Ground-state bootstrap of a triangle of quartic oscillators with a tail

On the whole of ℝ⁴, with ħ = 1, H = ½(p_x² + p_y² + p_z² + p_w²) + V and
  V = 0.25(x⁴ + y⁴ + z⁴ + w⁴) + 2(x²y² + x²z² + y²z² + z²w²) − 0.5x².
Bound the ground energy E₀ on both sides.

Bounds, including derived ones, are rounded outwards (lower ones down, upper ones up). Widths, growth factors and percentages come from the printed numbers.

Expanded, V = 0.25x⁴ + 2x²y² + 2x²z² + 0.25y⁴ + 2y²z² + 0.25z⁴ + 2z²w² + 0.25w⁴ − 0.5x². The ground state is invariant under w → −w, z → −z, y → −y and x → −x. The partial derivatives of V are
  V_x = x³ + 4xy² + 4xz² − x
  V_y = 4x²y + y³ + 4yz²
  V_z = 4x²z + 4y²z + z³ + 4zw²
  V_w = 4z²w + w³
Stationarity, ⟨[H, O]⟩ = 0, gives
  O = xp_x: ⟨p_x²⟩ = ⟨x⁴⟩ + 4⟨x²y²⟩ + 4⟨x²z²⟩ − ⟨x²⟩
  O = yp_y: ⟨p_y²⟩ = 4⟨x²y²⟩ + ⟨y⁴⟩ + 4⟨y²z²⟩
  O = zp_z: ⟨p_z²⟩ = 4⟨x²z²⟩ + 4⟨y²z²⟩ + ⟨z⁴⟩ + 4⟨z²w²⟩
  O = wp_w: ⟨p_w²⟩ = 4⟨z²w²⟩ + ⟨w⁴⟩
So E₀ = ⟨ε⟩, with ε = 0.75x⁴ + 6x²y² + 6x²z² + 0.75y⁴ + 6y²z² + 0.75z⁴ + 6z²w² + 0.75w⁴ − x².

Every state has ⟨O†O⟩ ≥ 0, and the ground state also has ⟨O†[H, O]⟩ ≥ 0, as O cannot lower its energy. For O = ∂_x + W, with a polynomial W, these are ⟨P⟩ ≥ 0 and ⟨N⟩ ≥ 0, where
  P = xV_x + W² − W_x, N = ½V_xx − 2WV_x + 0.5|∇W|², and likewise in the other variables.

From below:
  O = ∂_x + 0.7x: P₁ = x⁴ + 4x²y² + 4x²z² − 0.51x² − 0.7
  O = ∂_y + 1.2y: P₂ = 4x²y² + y⁴ + 4y²z² + 1.44y² − 1.2
  O = ∂_z + 1.3z: P₃ = 4x²z² + 4y²z² + z⁴ + 4z²w² + 1.69z² − 1.3
  O = ∂_w + 0.9w: P₄ = 4z²w² + w⁴ + 0.81w² − 0.9
  ε − 0.5P₁ − 0.5P₂ − 0.5P₃ − 0.5P₄ = 0.25x⁴ + 2x²y² + 2x²z² + 0.25y⁴ + 2y²z² + 0.25z⁴ + 2z²w² + 0.25w⁴ − 0.745x² − 0.72y² − 0.845z² − 0.405w² + 2.05
This equals 1.3 + 1.52x²y² + 1.565x²z² + 1.579y²z² + 1.763z²w² + vᵀGv, where the positive pivots of G's Gaussian elimination show that it is a sum of squares:
  v = (w², z², y², x², 1), G = [0.25, 0.1185, 0, 0, −0.2025; 0.1185, 0.25, 0.2105, 0.2175, −0.4225; 0, 0.2105, 0.25, 0.24, −0.36; 0, 0.2175, 0.24, 0.25, −0.3725; −0.2025, −0.4225, −0.36, −0.3725, 0.75], pivots ≈ 0.25, 0.19, 0.021, 0.0053, 0.030
Hence E₀ ≥ 1.3.

From above:
  O = ∂_x + 2.7x: N₅ = −5.4x⁴ − 21.6x²y² − 21.6x²z² + 6.9x² + 2y² + 2z² + 3.145
  O = ∂_y + 2.9y: N₆ = −23.2x²y² − 5.8y⁴ − 23.2y²z² + 2x² + 1.5y² + 2z² + 4.205
  O = ∂_z + 3.5z: N₇ = −28x²z² − 28y²z² − 7z⁴ − 28z²w² + 2x² + 2y² + 1.5z² + 2w² + 6.125
  O = ∂_w + 2.4w: N₈ = −19.2z²w² − 4.8w⁴ + 2z² + 1.5w² + 2.88
  −ε − 0.17N₅ − 0.16N₆ − 0.15N₇ − 0.2N₈ = 0.168x⁴ + 1.384x²y² + 1.872x²z² + 0.178y⁴ + 1.912y²z² + 0.3z⁴ + 2.04z²w² + 0.21w⁴ − 0.793x² − 0.88y² − 1.285z² − 0.6w² − 2.7022
This equals −4.3 + 1.07x²y² + 1.54x²z² + 1.54y²z² + 1.79z²w² + vᵀGv:
  v = (w², z², y², x², 1), G = [0.21, 0.125, 0, 0, −0.3; 0.125, 0.3, 0.186, 0.166, −0.6425; 0, 0.186, 0.178, 0.157, −0.44; 0, 0.166, 0.157, 0.168, −0.3965; −0.3, −0.6425, −0.44, −0.3965, 1.5978], pivots ≈ 0.21, 0.23, 0.025, 0.029, 0.079
Hence E₀ ≤ 4.3.

Give weight 1 to x, y, z and w and weight 2 to each momentum. Both conditions, for all O up to a total weight, and stationarity, for products of two such O, form a semidefinite program in the moments. Its least and greatest ⟨H⟩ bound E₀, and its duals are checked exactly. The width between the bounds is relative to the zero-point energy, E₀ − min V ≈ 2.65.

constraints | free moments | lower | upper | width | seconds
⟨V⟩ with position moments only | 14 | −0.2501 | none | — | 0.05
weight 2, without ⟨O†[H, O]⟩ ≥ 0 | 14 | 1.34 | none | — | 0.07
weight 2 (19 operators) | 14 | 1.34 | 4.11 | 1.0 | 0.1
weight 3 (55 operators) | 40 | 2.3943 | 2.52 | 0.047 | 0.3
weight 4 (140 operators) | 93 | 2.40402 | 2.4061 | 7.8×10⁻⁴ | 2
weight 5 (316 operators) | 205 | 2.4041540 | 2.404167 | 4.9×10⁻⁶ | 19

Trial states give E₀ ≤ 2.451 (Hartree product) and E₀ ≤ 2.4041559 (15 oscillator states a variable). The bootstrap's upper bound passes the first at weight 4.

With constraints left out at weight 4, each bound's distance from the opposite end of the best interval, [2.4041540, 2.4041559], grows by the factor in brackets:

restriction | lower | upper
⟨O†[H, O]⟩ ≥ 0 only to weight 3, stationarity kept | 2.3943 (×73) | 2.52 (×60)
⟨O†O⟩ only to weight 3 | 2.3950 (×67) | 2.445 (×21)
no O of weight 4 acts on x | 2.4008 (×25) | 2.466 (×32)
no O of weight 4 acts on y | 2.4016 (×19) | 2.457 (×27)
no O of weight 4 acts on w | 2.4024 (×13) | 2.433 (×15)

The same constraints bound other means. The further columns are uncertified.

mean of | certified at weight 4 | a loose optimum at weight 2, without ⟨O†[H, O]⟩ ≥ 0 | Hartree product state
x² | [0.3666, 0.3693] | 0.72 | 0.35
y² | [0.2917, 0.2933] | 0.41 | 0.28
z² | [0.2421, 0.2435] | 0.39 | 0.23
w² | [0.3665, 0.3678] | 0.58 | 0.36
x²y² | [0.09111, 0.09202] | 0 within 10⁻⁴ | 0.099
z²w² | [0.07741, 0.07809] | 0 within 10⁻⁴ | 0.084
y²w² | [0.1077, 0.1095] | 0.31 | 0.10
x⁴ | [0.3872, 0.3924] | 1.07 | 0.35
p_x² | [0.7005, 0.7027] | 0.35 | 0.72

O = x − 0.03x³ − 0.1xy² − 0.09xz² + 0.01xw² has zero mean, ⟨O[H, O]⟩ ≤ 0.4281 and ⟨O²⟩ ≥ 0.3163, so E₁ − E₀ ≤ 1.354 (diagonalization gives 1.344). The variance of z is at least 0.242, so the dipole sum rule makes its polarizability at least 4 × 0.242² ≥ 0.234. A Gaussian with variances 0.35, 0.28, 0.23 and 0.35 gives E₀ ≤ 2.4583, above the best upper bound by 2.0% of the zero-point energy.